When does a star of 10 + 3 + 10 relativistic bosons with masses 1, 6 and 10 collapse?

In the 3D continuum, H = Σ √(pᵢ² + mᵢ²) − GΣ mᵢmⱼ/rᵢⱼ, with ħ = c = 1. The bosons are 10 of mass 1 (A), 3 of mass 6 (B) and 10 of mass 10 (C). Bound G*, the coupling beyond which H has no lower bound.

Final and intermediate bounds are rounded outwards (lower ones down, upper ones up), with each t rounded up. Gaps come from the printed bounds.

1. Sharing out the pairs. By Kato's inequality, √(p² + m²) ≥ |p| ≥ 2/(πr) about any point. Split each pair's attraction between its two ends, and call a particle's total its load. Then H ≥ 0 if G times every load is at most 2/π. In units of G, the strengths total 45 for AA, 108 for BB, 4500 for CC, 180 for AB, 1000 for AC and 1800 for BC.
Split evenly, each A carries (45 + 0.5·180 + 0.5·1000)/10 = 63.5, B carries (108 + 0.5·180 + 0.5·1800)/3 = 366 and C carries (4500 + 0.5·1000 + 0.5·1800)/10 = 590. So G* ≥ 2/(π·590) ≥ 0.001079.
If A takes all of AB, A takes all of AC and B takes 0.76 of BC, each A carries (45 + 180 + 1000)/10 = 122.5, B carries (108 + 0.76·1800)/3 = 492 and C carries (4500 + 0.24·1800)/10 = 493.2. So G* ≥ 2/(π·493.2) ≥ 0.001290.

2. A collapsing state. √(p² + m²) ≤ |p| + m, and e^(−ar) has ⟨|p|⟩ = 8a/(3π). Clouds from e^(−ar) and e^(−br) have ⟨1/r₁₂⟩ = ab(a² + 3ab + b²)/(a + b)³, which is 5a/8 at a = b. Put A in a state so wide that only its rest mass counts, B in e^(−2λr) and C in e^(−3λr). The kinetic energy is at most the rest mass plus 288λ/(3π). The attraction is Gλ times 108·5·2/8 + 4500·5·3/8 + 1800·2·3·(2² + 3·2·3 + 3²)/5³ ≥ 11250. If that wins, ⟨H⟩ → −∞ as λ grows, so G* ≤ 288/(3π·11250) ≤ 0.002717.

Result: 0.001290 ≤ G* ≤ 0.002717. Relative to the upper bound, 0.002717, the gaps are 60.3% (even split) and 52.5% (tuned split).

Below collapse, use √(p² + m²) ≥ t|p| + m√(1 − t²) with t ≥ πG·load/2, so that t|p| cancels each load. From above, ⟨√(p² + m²)⟩ ≤ √(⟨p²⟩ + m²). At G = 0.0009, t = 0.174, 0.696, 0.698 puts the lowest energy above 10·√(1 − 0.174²) + 18·√(1 − 0.696²) + 100·√(1 − 0.698²) ≥ 94.38. Step 2's state at λ = 0.96 puts it below 10 + 3·√(1.92² + 6²) + 10·√(2.88² + 10²) − 0.0009·0.96·11250 ≤ 123.25, against the rest mass 128.

Second case. The bosons are 10 of mass 3 (A), 3 of mass 4 (B) and 10 of mass 6 (C).

1. Sharing out the pairs. In units of G, the strengths total 405 for AA, 48 for BB, 1620 for CC, 360 for AB, 1800 for AC and 720 for BC.
Split evenly, each A carries (405 + 0.5·360 + 0.5·1800)/10 = 148.5, B carries (48 + 0.5·360 + 0.5·720)/3 = 196 and C carries (1620 + 0.5·1800 + 0.5·720)/10 = 288. So G* ≥ 2/(π·288) ≥ 0.002210.
If A takes none of AB, A takes 0.97 of AC and B takes 0.33 of BC, each A carries (405 + 0.97·1800)/10 = 215.1, B carries (48 + 360 + 0.33·720)/3 = 215.2 and C carries (1620 + 0.03·1800 + 0.67·720)/10 ≤ 215.7. So G* ≥ 2/(π·215.7) ≥ 0.002951.

2. A collapsing state. Put A in e^(−2λr), B in e^(−3λr) and C in e^(−4λr). The kinetic energy is at most the rest mass plus 552λ/(3π). The attraction is Gλ times 405·5·2/8 + 48·5·3/8 + 1620·5·4/8 + 360·2·3·(2² + 3·2·3 + 3²)/5³ + 1800·2·4·(2² + 3·2·4 + 4²)/6³ + 720·3·4·(3² + 3·3·4 + 4²)/7³ ≥ 9651.8. If that wins, ⟨H⟩ → −∞ as λ grows, so G* ≤ 552/(3π·9651.8) ≤ 0.006069.

Result: 0.002951 ≤ G* ≤ 0.006069. Relative to the upper bound, 0.006069, the gaps are 63.6% (even split) and 51.4% (tuned split).

At G = 0.002, t = 0.676, 0.677, 0.678 puts the lowest energy above 30·√(1 − 0.676²) + 12·√(1 − 0.677²) + 60·√(1 − 0.678²) ≥ 75.04. Step 2's state at λ = 0.43 puts it below 10·√(0.86² + 3²) + 3·√(1.29² + 4²) + 10·√(1.72² + 6²) − 0.002·0.43·9651.8 ≤ 97.94, against the rest mass 102.

Third case. The bosons are 10 of mass 3 (A), 3 of mass 4 (B) and 10 of mass 10 (C).

1. Sharing out the pairs. In units of G, the strengths total 405 for AA, 48 for BB, 4500 for CC, 360 for AB, 3000 for AC and 1200 for BC.
Split evenly, each A carries (405 + 0.5·360 + 0.5·3000)/10 = 208.5, B carries (48 + 0.5·360 + 0.5·1200)/3 = 276 and C carries (4500 + 0.5·3000 + 0.5·1200)/10 = 660. So G* ≥ 2/(π·660) ≥ 0.000964.
If A takes all of AB, A takes all of AC and B takes all of BC, each A carries (405 + 360 + 3000)/10 = 376.5, B carries (48 + 1200)/3 = 416 and C carries (4500)/10 = 450. So G* ≥ 2/(π·450) ≥ 0.001414.

2. A collapsing state. Put A in e^(−λr), B in e^(−2λr) and C in e^(−5λr). The kinetic energy is at most the rest mass plus 528λ/(3π). The attraction is Gλ times 405·5·1/8 + 48·5·2/8 + 4500·5·5/8 + 360·2·(1² + 3·2 + 2²)/3³ + 3000·5·(1² + 3·5 + 5²)/6³ + 1200·2·5·(2² + 3·2·5 + 5²)/7³ ≥ 19580. If that wins, ⟨H⟩ → −∞ as λ grows, so G* ≤ 528/(3π·19580) ≤ 0.002862.

Result: 0.001414 ≤ G* ≤ 0.002862. Relative to the upper bound, 0.002862, the gaps are 66.3% (even split) and 50.6% (tuned split).

At G = 0.001, t = 0.592, 0.654, 0.707 puts the lowest energy above 30·√(1 − 0.592²) + 12·√(1 − 0.654²) + 100·√(1 − 0.707²) ≥ 103.97. Step 2's state at λ = 0.66 puts it below 10·√(0.66² + 3²) + 3·√(1.32² + 4²) + 10·√(3.3² + 10²) − 0.001·0.66·19580 ≤ 135.74, against the rest mass 142.